Weighted Anderson clusters for the spin-½ Heisenberg ladder with columnar dimerization

Each cell n ∈ ℤ has spins aₙ, bₙ, cₙ and dₙ of length ½ (ħ = 1), and

H = Σₙ [aₙ·cₙ + bₙ·dₙ + 2 (cₙ·aₙ₊₁ + dₙ·bₙ₊₁) + 1.5 (aₙ·bₙ + cₙ·dₙ)].

Bound the ground-state energy per cell, e, by sharing each coupling among its copies in a finite cluster, equally and then optimally.

Gaps and percentage ranges come from the printed, rounded bounds, and the ranges are rounded outwards (lower ends down, upper ends up).

If the translates of K add up to H, then e is at least K's lowest level. All bounds are verified and rounded outwards. On the consecutive sites a₁, b₁, c₁, d₁, a₂, b₂ (written a₁…b₂), equal shares give

K = a₁·c₁ + b₁·d₁ + 2 (c₁·a₂ + d₁·b₂) + (3/4) (a₁·b₁ + a₂·b₂) + (3/2) c₁·d₁.

The sectors of K begin at −4.0924 for total spin 0 (5 multiplets), −3.354 for 1 (9), −1.385 for 2 (5) and 2.25 for 3 (1). The lowest is a root of 16λ⁴ + 96λ³ + 123λ² − 21λ − 54. So e ≥ −4.093.

The lowest multiplet has ⟨a₁·b₁⟩ = −0.66 and ⟨a₂·b₂⟩ = −0.32. To first order, moving part of a positive coupling to a copy with a higher mean raises the level. Optimizing and rounding gives

K = a₁·c₁ + b₁·d₁ + 2 c₁·a₂ + 2 d₁·b₂ − 0.25 a₁·b₁ + 1.75 a₂·b₂ + 1.5 c₁·d₁.

The sectors of K begin at −3.902 for total spin 0, −3.847 for 1, −1.672 for 2 and 2.25 for 3. The lowest is a root of 16λ⁴ + 96λ³ + 123λ² − 45λ − 54. So e ≥ −3.902.

Matrix-product states of bond dimension χ give e ≤ −3.006 (χ = 2), −3.636 (χ = 4), −3.6872 (χ = 8) and −3.6884 (χ = 16 to 48). For 13 of the 32 clusters tried, picked by their results, the table has the lower bound with equal shares, that level's total spin, and the bound with optimized shares. A gap is the distance to −3.6884 as a fraction of |e| ≈ 3.6884.

cluster | spins | states | equal shares | total spin | gap | optimized | gap | time
b₁…c₂ | 6 | 64 | −3.800 | 1 | 3.0% | −3.800 | 3.0% | 0.01 s
a₁…c₂ | 7 | 128 | −4.024 | ½ | 9.1% | −3.794 | 2.9% | 0.04 s
c₁…b₃ | 8 | 256 | −3.845 | 0 | 4.2% | −3.778 | 2.4% | 0.05 s
b₁…b₃ | 9 | 512 | −3.776 | ½ | 2.4% | −3.737 | 1.3% | 0.07 s
a₁…b₃ | 10 | 1024 | −3.928 | 0 | 6.5% | −3.713 | 0.67% | 0.08 s
b₁…c₃ | 10 | 1024 | −3.739 | 1 | 1.4% | −3.716 | 0.75% | 0.07 s
c₁…d₃ | 10 | 1024 | −3.928 | 0 | 6.5% | −3.713 | 0.67% | 0.08 s
d₁…a₄ | 10 | 1024 | −3.761 | 1 | 2.0% | −3.718 | 0.80% | 0.06 s
c₁…a₄ | 11 | 2048 | −3.752 | ½ | 1.7% | −3.709 | 0.56% | 0.2 s
a₁…d₃ | 12 | 4096 | −4.102 | 0 | 11% | −3.705 | 0.45% | 0.6 s
b₁…a₄ | 12 | 4096 | −3.733 | 0 | 1.2% | −3.709 | 0.56% | 0.3 s
b₁…b₄ | 13 | 8192 | −3.739 | ½ | 1.4% | −3.700 | 0.31% | 0.6 s
a₁…b₄ | 14 | 16384 | −3.859 | 0 | 4.6% | −3.6943 | 0.16% | 2 s

So −3.6943 ≤ e ≤ −3.6884. The lower bound comes from the row a₁…b₄, by a separate certificate that is not printed. Optimized, a₁…b₃ already beats the −3.733 of twelve spins with equal shares. On c₁…a₄ optimizing gains 0.043. With the rest kept equal, reweighting aₙ·cₙ and bₙ·dₙ alone recovers 17% of the unrounded gain; cₙ·aₙ₊₁ and dₙ·bₙ₊₁ alone, 9%; aₙ·bₙ and cₙ·dₙ alone, 3% (separate gains need not add up).

On a₁…b₄, the rounded shares below, listed from left to right, prove e ≥ −3.6947. This cluster's −3.6943 in the table above uses the shares before rounding. At the optimum, some state of the lowest level gives all copies of a term one mean. The means are uncertified.

term | copies' means at equal shares | new shares | common mean at the optimum | trial state
aₙ·cₙ | −0.24, −0.15, −0.14 | 0.18, 0.53, 0.29 | −0.158 | −0.148
bₙ·dₙ | −0.24, −0.15, −0.14 | 0.18, 0.53, 0.29 | −0.158 | −0.148
cₙ·aₙ₊₁ | −0.56, −0.59, −0.61 | 0.86, 1.04, 0.1 | −0.550 | −0.553
dₙ·bₙ₊₁ | −0.56, −0.59, −0.61 | 0.86, 1.04, 0.1 | −0.550 | −0.553
aₙ·bₙ | −0.67, −0.36, −0.35, −0.35 | −0.02, 0.79, 0.74, −0.01 | −0.393 | −0.394
cₙ·dₙ | −0.35, −0.35, −0.33 | 0.5, 0.86, 0.14 | −0.392 | −0.394

The classical energy is −2.25, so fluctuations deepen it by 63.9 to 64.2%. Linear spin-wave theory gives −3.3989, above [−3.6943, −3.6884].

With coupling J on aₙ·bₙ and cₙ·dₙ, the cluster a₁…b₂ has these rounded best shares. The upper bounds use χ ≤ 16.

J | equal-share bound | shares of aₙ·bₙ | e ≥ | e ≤
0.375 | −3.396 | −0.1, 0.475 | −3.272 | −3.139
0.75 | −3.591 | −0.25, 1 | −3.411 | −3.243
2.25 | −4.755 | −0.1875, 2.4375 | −4.594 | −4.392
3 | −5.558 | 0, 3 | −5.428 | −5.261